Kerr modes with hopping on an open chain of five sites

The a are boson annihilation operators, with no limit on the numbers n = a†a. Enclose the lowest eigenvalue E₀ of
  (a) H = −4a₁†a₁ − 4a₂†a₂ + a₃†a₃ − 4a₄†a₄ − 4a₅†a₅ + 3a₁†²a₁² + a₂†²a₂² + 3a₃†²a₃² + a₄†²a₄² + 3a₅†²a₅² − (6a₂†a₁ + 8a₁² + 4a₃†a₂ + 3a₂² + 4a₄†a₃ + 3a₃² + 6a₅†a₄ + 3a₄² + 8a₅² + h.c.)
  (b) H = a₁†a₁ + 6a₂†a₂ + 6a₃†a₃ + 6a₄†a₄ + a₅†a₅ + 2a₁†²a₁² + a₂†²a₂² + a₃†²a₃² + a₄†²a₄² + 2a₅†²a₅² − (6a₂†a₁ + 12a₁² + 6a₃†a₂ + 2a₂² + 6a₄†a₃ + 3a₃² + 6a₅†a₄ + 2a₄² + 12a₅² + h.c.)
  (c) H = −2a₁†a₁ − 2a₂†a₂ + a₁†²a₁² + 2a₂†²a₂² + 2a₃†²a₃² + a₄†²a₄² + 3a₅†²a₅² − (a₂†a₁ + 8a₁² + a₃†a₂ + 8a₂² + 4a₄†a₃ + 6a₃² + a₅†a₄ + 6a₅² + h.c.)

Bounds are rounded outwards (lower ones down, upper ones up). Percentages come from the rounded numbers as printed.

(a) With |A|² = A†A, put each term that changes the n's into a square:
  (1/2)|4a₁ − 3a₂|² = 8a₁†a₁ + (9/2)a₂†a₂ − (6a₂†a₁ + h.c.)
  (2/3)|2a₂ − 3a₃|² = (8/3)a₂†a₂ + 6a₃†a₃ − (4a₃†a₂ + h.c.)
  (2/3)|3a₃ − 2a₄|² = 6a₃†a₃ + (8/3)a₄†a₄ − (4a₄†a₃ + h.c.)
  (1/2)|3a₄ − 4a₅|² = (9/2)a₄†a₄ + 8a₅†a₅ − (6a₅†a₄ + h.c.)
  (8/5)|−5 + a₁²|² = 40 + (8/5)a₁†²a₁² − (8a₁² + h.c.)
  (3/8)|−8 + a₂²|² = 24 + (3/8)a₂†²a₂² − (3a₂² + h.c.)
  |−3 + a₃²|² = 9 + a₃†²a₃² − (3a₃² + h.c.)
  (3/8)|−8 + a₄²|² = 24 + (3/8)a₄†²a₄² − (3a₄² + h.c.)
  (8/5)|−5 + a₅²|² = 40 + (8/5)a₅†²a₅² − (8a₅² + h.c.)
Since a†²a² = n(n − 1), what is left is −137 and a function of each whole number n:
  (7/5)n₁(n₁ − 1) − 12n₁ ≥ −32, at n₁ = 5
  (5/8)n₂(n₂ − 1) − (67/6)n₂ ≥ −111/2, at n₂ = 9
  2n₃(n₃ − 1) − 11n₃ ≥ −21, at n₃ = 3
  (5/8)n₄(n₄ − 1) − (67/6)n₄ ≥ −111/2, at n₄ = 9
  (7/5)n₅(n₅ − 1) − 12n₅ ≥ −32, at n₅ = 5
The squares are nonnegative, so adding all this gives E₀ ≥ −333.

For an upper bound, take coherent states with α = (2.2, 3, 1.8, 3, 2.2), which replace each a and a† by its α. Then ⟨H⟩ = −4·4.84 − 4·9 + 3.24 − 4·9 − 4·4.84 + 3·23.4256 + 81 + 3·10.4976 + 81 + 3·23.4256 − 12·6.6 − 16·4.84 − 8·5.4 − 6·9 − 8·5.4 − 6·3.24 − 12·6.6 − 6·9 − 16·4.84 = −300.5536.

Hence −333 ≤ E₀ ≤ −300.5536, a gap of 11% of the trial energy's depth below the vacuum (at 0).

(b) Take
  (3/10)|4a₁ − 5a₂|² = (24/5)a₁†a₁ + (15/2)a₂†a₂ − (6a₂†a₁ + h.c.)
  6|a₂ − a₃|² = 6a₂†a₂ + 6a₃†a₃ − (6a₃†a₂ + h.c.)
  6|a₃ − a₄|² = 6a₃†a₃ + 6a₄†a₄ − (6a₄†a₃ + h.c.)
  (3/10)|5a₄ − 4a₅|² = (15/2)a₄†a₄ + (24/5)a₅†a₅ − (6a₅†a₄ + h.c.)
  (12/7)|−7 + a₁²|² = 84 + (12/7)a₁†²a₁² − (12a₁² + h.c.)
  (1/3)|−6 + a₂²|² = 12 + (1/3)a₂†²a₂² − (2a₂² + h.c.)
  (1/2)|−6 + a₃²|² = 18 + (1/2)a₃†²a₃² − (3a₃² + h.c.)
  (1/3)|−6 + a₄²|² = 12 + (1/3)a₄†²a₄² − (2a₄² + h.c.)
  (12/7)|−7 + a₅²|² = 84 + (12/7)a₅†²a₅² − (12a₅² + h.c.)
What is left is −210 and
  (2/7)n₁(n₁ − 1) − (19/5)n₁ ≥ −73/5, at n₁ = 7
  (2/3)n₂(n₂ − 1) − (15/2)n₂ ≥ −25, at n₂ = 6
  (1/2)n₃(n₃ − 1) − 6n₃ ≥ −21, at n₃ = 6
  (2/3)n₄(n₄ − 1) − (15/2)n₄ ≥ −25, at n₄ = 6
  (2/7)n₅(n₅ − 1) − (19/5)n₅ ≥ −73/5, at n₅ = 7
So E₀ ≥ −1551/5 = −310.2.

For an upper bound, take coherent states with α = (2.6, 2.4, 2.4, 2.4, 2.6). Then ⟨H⟩ = 6.76 + 6·5.76 + 6·5.76 + 6·5.76 + 6.76 + 2·45.6976 + 33.1776 + 33.1776 + 33.1776 + 2·45.6976 − 12·6.24 − 24·6.76 − 12·5.76 − 4·5.76 − 12·5.76 − 6·5.76 − 12·6.24 − 4·5.76 − 24·6.76 = −293.5968.

Hence −310.2 ≤ E₀ ≤ −293.5968, a gap of 5.7% of the trial energy's depth below the vacuum (at 0).

(c) Take
  (1/6)|2a₁ − 3a₂|² = (2/3)a₁†a₁ + (3/2)a₂†a₂ − (a₂†a₁ + h.c.)
  |a₂ − a₃|² = a₂†a₂ + a₃†a₃ − (a₃†a₂ + h.c.)
  (1/5)|4a₃ − 5a₄|² = (16/5)a₃†a₃ + 5a₄†a₄ − (4a₄†a₃ + h.c.)
  |a₄ − a₅|² = a₄†a₄ + a₅†a₅ − (a₅†a₄ + h.c.)
  (8/9)|−9 + a₁²|² = 72 + (8/9)a₁†²a₁² − (8a₁² + h.c.)
  (8/5)|−5 + a₂²|² = 40 + (8/5)a₂†²a₂² − (8a₂² + h.c.)
  (3/2)|−4 + a₃²|² = 24 + (3/2)a₃†²a₃² − (6a₃² + h.c.)
  (2/7)|−7 + 3a₅²|² = 14 + (18/7)a₅†²a₅² − (6a₅² + h.c.)
What is left is −150 and
  (1/9)n₁(n₁ − 1) − (8/3)n₁ ≥ −52/3, at n₁ = 12
  (2/5)n₂(n₂ − 1) − (9/2)n₂ ≥ −15, at n₂ = 6
  (1/2)n₃(n₃ − 1) − (21/5)n₃ ≥ −11, at n₃ = 5
  n₄(n₄ − 1) − 6n₄ ≥ −12, at n₄ = 3
  (3/7)n₅(n₅ − 1) − n₅ ≥ −8/7, at n₅ = 2
So E₀ ≥ −4336/21 ≥ −206.4762.

For an upper bound, take coherent states with α = (3, 2.2, 2, 1.6, 1.4). Then ⟨H⟩ = −2·9 − 2·4.84 + 81 + 2·23.4256 + 2·16 + 6.5536 + 3·3.8416 − 2·6.6 − 16·9 − 2·4.4 − 16·4.84 − 8·3.2 − 12·4 − 2·2.24 − 12·1.96 = −194.7904.

Hence −206.4762 ≤ E₀ ≤ −194.7904, a gap of 6.0% of the trial energy's depth below the vacuum (at 0).